Inner projections for two electrons on a ring

Two spin-polarized electrons on a ring have H = ½(p₁² + p₂²) + V, with V = 2/r along the chord r, for unit radius. For a radius of 2 bohr the energy is E/4 hartree. E is the second level with total angular momentum 1.

Bounds are rounded outwards (lower ones down, upper ones up). Gaps come from the printed numbers.

Write the state as f(r) times the free state with momenta 0 and 1. On f, H = 1/2 + K + V, and means ⟨…⟩ have the weight r²/(4 − r²)^(1/2) on [0, 2]. Here Krᵏ = ¼k(k + 2) rᵏ − k(k + 1) rᵏ⁻², so Kr = −2/r + (3/4)r and Kr² = −6 + 2r². Its levels are 0, 2, 6, 12, … ⟨Krᵏ⟩ = 0 and ⟨r⟩ = μ = (16/3)/π ≈ 1.697653 give ⟨r⁻¹⟩ = (3/8)μ, ⟨r²⟩ = 3, ⟨r³⟩ = (16/5)μ, ⟨r⁴⟩ = 10 and ⟨r⁵⟩ = (384/35)μ.

Schwarz's inequality gives V ≥ |g⟩⟨g|/⟨g²/V⟩ for any g. Choosing g = (K − ε)f makes this weaker repulsion solvable: it lifts as many of K's levels above ε as the quadratic form G = ⟨fg⟩ + ⟨g²/V⟩ has negative directions. Try f = 1 − (1/3)r², with Kf = 2 − (2/3)r² and 1/V = r/2:
⟨f²⟩ = ⟨1 − (2/3)r² + (1/9)r⁴⟩ = 1 − 2 + 10/9 = 1/9
⟨rf²⟩ = ⟨r − (2/3)r³ + (1/9)r⁵⟩ = μ − (32/15)μ + (128/105)μ = (3/35)μ.
So G ≈ 0.072757(ε − 2)² − 0.11111(ε − 2), negative from 2.000 to 3.527. Hence E − 1/2 ≥ 3.527.

At ε = 3.788, one of two levels must be lifted:
f = 1 + 2.013r − 1.437r²
g = −4.026/r + 4.834 − 6.115494r + 2.569356r²
⟨fg⟩ ≈ ⟨−4.026/r − 3.270338 + 9.40071r − 16.687591r² + 13.960079r³ − 3.6921646r⁴⟩ ≈ −1.02068
⟨g²/V⟩ ≈ ⟨8.104338/r − 19.461684 + 36.304757r − 39.906525r² + 31.1199r³ − 15.712881r⁴ + 3.3007951r⁵⟩ ≈ 1.02023.
G ≈ −0.00045 < 0, so E − 1/2 ≥ 3.788. Bazley's projection on 2, 3, 4, 8 and 16 of K's eigenfunctions gives 3.653, 3.768, 3.794, 3.8147 and 3.8190.

Building f from the first n of 1, r, r², …, with Rayleigh–Ritz in the same, encloses E − 1/2. Gaps are relative to V's shift of this level, about 1.82.
n | lower | upper | gap | time
3 | 3.788 | 3.833 | 2.5% | 10 ms
4 | 3.82036985 | 3.82037072 | 4.8×10⁻⁵% | 10 ms
6 | 3.82037059917 | 3.82037059924 | 3.8×10⁻⁹% | 20 ms
So 4.32037059917 ≤ E ≤ 4.32037059924.